Frustrating spins 1/2 and 1 on a pair of butterflies sharing a wing tip

Sites 1, 3, 4, 6, 7 have spin s = 1/2; sites 2, 5 have spin s = 1. H = Σ J Sᵢ·Sⱼ over 10 bonds:
J = 4 on 1–3, 1–4, 4–6, 6–7
J = 1 on 1–2, 5–6
J = x on 2–3, 2–4, 4–5, 5–7
As x rises from 0, bound the first point x* at which the ground state's total spin changes.

Bounds are rounded outwards (lower ones down, upper ones up), and the intercepts and slopes of the states' lines are rounded up. Percentages come from the printed bounds.

Write H = A + xB. For x ≤ 0, Lieb–Mattis applies to the sublattices {1,6} and {2,3,4,5,7}, of spins 2×1/2 = 1 and 2×1 + 3×1/2 = 7/2, so S = 5/2. Let E be the lowest energy with S = 5/2, and F that of the other 4 sectors. Certified diagonalization (<0.1 s) gives, at x = 0:
S | multiplets | energy ≥ | slope ⟨B⟩ ≤
1/2 | 19 | −7.861 | 0.290
3/2 | 24 | −8.043 | 0.907
5/2 | 16 | −8.232 | 1.527
7/2 | 6 | −2.838 | 1.387
9/2 | 1 | 4.999 | 2.001

Split B into solvable pieces, with S(…) summing spins:
  S₄·S(2,5) ≥ −(1/2)×(2 + 1) = −1.5
  S₂·S₃ ≥ −(1/2)×(1 + 1) = −1; likewise S₅·S₇
So B ≥ −1.5 − 2×1 = −3.5. By Weyl, F ≥ −8.043 − 3.5x while E's state at x = 0 gives E ≤ −8.231 + 1.527x, so x* ≥ 0.188/5.027 ≥ 0.0373.

E and F are concave, so they lie above their chords and below their states' lines ⟨A⟩ + x⟨B⟩. The spin holds while one of E's lines is under F's chords, and has changed once one of F's lines is under E's chords. A coarse scan first finds the spin changed at x = 0.5, so start there.
x = 0.5: E ≥ −7.525 with line −8.164 + 1.281x, and F ≥ −8.116 (S = 3/2) with line −7.344 − 1.541x.
  −8.231 + 1.527x minus F's chord is −0.188 at 0 and 0.6485 at 0.5, so x* ≥ 0.5×0.188/0.8365 ≥ 0.11.
  −7.344 − 1.541x minus E's chord is 0.888 at 0 and −0.5895 at 0.5, so x* ≤ 0.5×0.888/1.4775 ≤ 0.31.
x = 0.2: E ≥ −7.935 with line −8.223 + 1.446x, and F ≥ −7.874 (S = 3/2) with line −8.03 + 0.787x.
  [0, 0.2] is safe: at worst, at 0.2, −7.933 < −7.874.
  −8.223 + 1.446x minus F's chord is −0.0598 at 0.2 and 0.616 at 0.5, so x* ≥ 0.2 + 0.3×0.0598/0.6758 ≥ 0.226.
  −7.344 − 1.541x minus E's chord is 0.2828 at 0.2 and −0.5895 at 0.5, so x* ≤ 0.2 + 0.3×0.2828/0.8723 ≤ 0.298.
x = 0.35: E ≥ −7.724 with line −8.202 + 1.371x, and F ≥ −7.893 (S = 3/2) with line −7.392 − 1.428x.
  −8.223 + 1.446x minus F's chord is −0.0598 at 0.2 and 0.1761 at 0.35, so x* ≥ 0.2 + 0.15×0.0598/0.2359 ≥ 0.238.
  −7.392 − 1.428x minus E's chord is 0.2574 at 0.2 and −0.1678 at 0.35, so x* ≤ 0.2 + 0.15×0.2574/0.4252 ≤ 0.291.
x = 0.25: E ≥ −7.863 with line −8.218 + 1.422x, and F ≥ −7.835 (S = 3/2) with line −8.023 + 0.754x.
  [0.2, 0.25] is safe: at worst, at 0.25, −7.862 < −7.835.
  −8.218 + 1.422x minus F's chord is −0.0275 at 0.25 and 0.1727 at 0.35, so x* ≥ 0.25 + 0.1×0.0275/0.2002 ≥ 0.263.
x = 0.3: E ≥ −7.7923 with line −8.2113 + 1.397x, and F ≥ −7.8221 (S = 3/2) with line −7.4048 − 1.3906x.
  −8.2113 + 1.397x minus F's chord is −0.02705 at 0.25 and 0.0299 at 0.3, so x* ≥ 0.25 + 0.05×0.02705/0.05695 ≥ 0.273.
  −7.4048 − 1.3906x minus E's chord is 0.11055 at 0.25 and −0.02968 at 0.3, so x* ≤ 0.25 + 0.05×0.11055/0.14023 ≤ 0.290.
x = 0.28: E ≥ −7.8203 with line −8.2142 + 1.4072x, and F ≥ −7.8127 (S = 3/2) with line −8.0181 + 0.734x.
  [0.25, 0.28] is safe: at worst, at 0.28, −7.820 < −7.813.
  −8.2142 + 1.4072x minus F's chord is −0.007484 at 0.28 and 0.03006 at 0.3, so x* ≥ 0.28 + 0.02×0.007484/0.037544 ≥ 0.2839.
  −7.4048 − 1.3906x minus E's chord is 0.026132 at 0.28 and −0.02968 at 0.3, so x* ≤ 0.28 + 0.02×0.026132/0.055812 ≤ 0.2894.
x = 0.287: E ≥ −7.8105 with line −8.2132 + 1.4036x, and F ≥ −7.8075 (S = 3/2) with line −8.0167 + 0.7293x.
  [0.28, 0.287] is safe: at worst, at 0.287, −7.810 < −7.808.
  −8.2113 + 1.397x minus F's chord is −0.002861 at 0.287 and 0.0299 at 0.3, so x* ≥ 0.287 + 0.013×0.002861/0.032761 ≥ 0.2881.

So 0.2881 ≤ x* ≤ 0.2894. The width is 0.45% of the lower end, and Weyl's bound reached 13% of that end. To first order in x, S = 1/2 would cross at (−7.861 + 8.232)/(1.527 − 0.29) ≈ 0.300. Classical spins start to cant near 0.400. Further diagonalization finds a ground state with S = 3/2 at x = 0.29, 0.5, 1, 1.5, 2, 3, 5 and 10.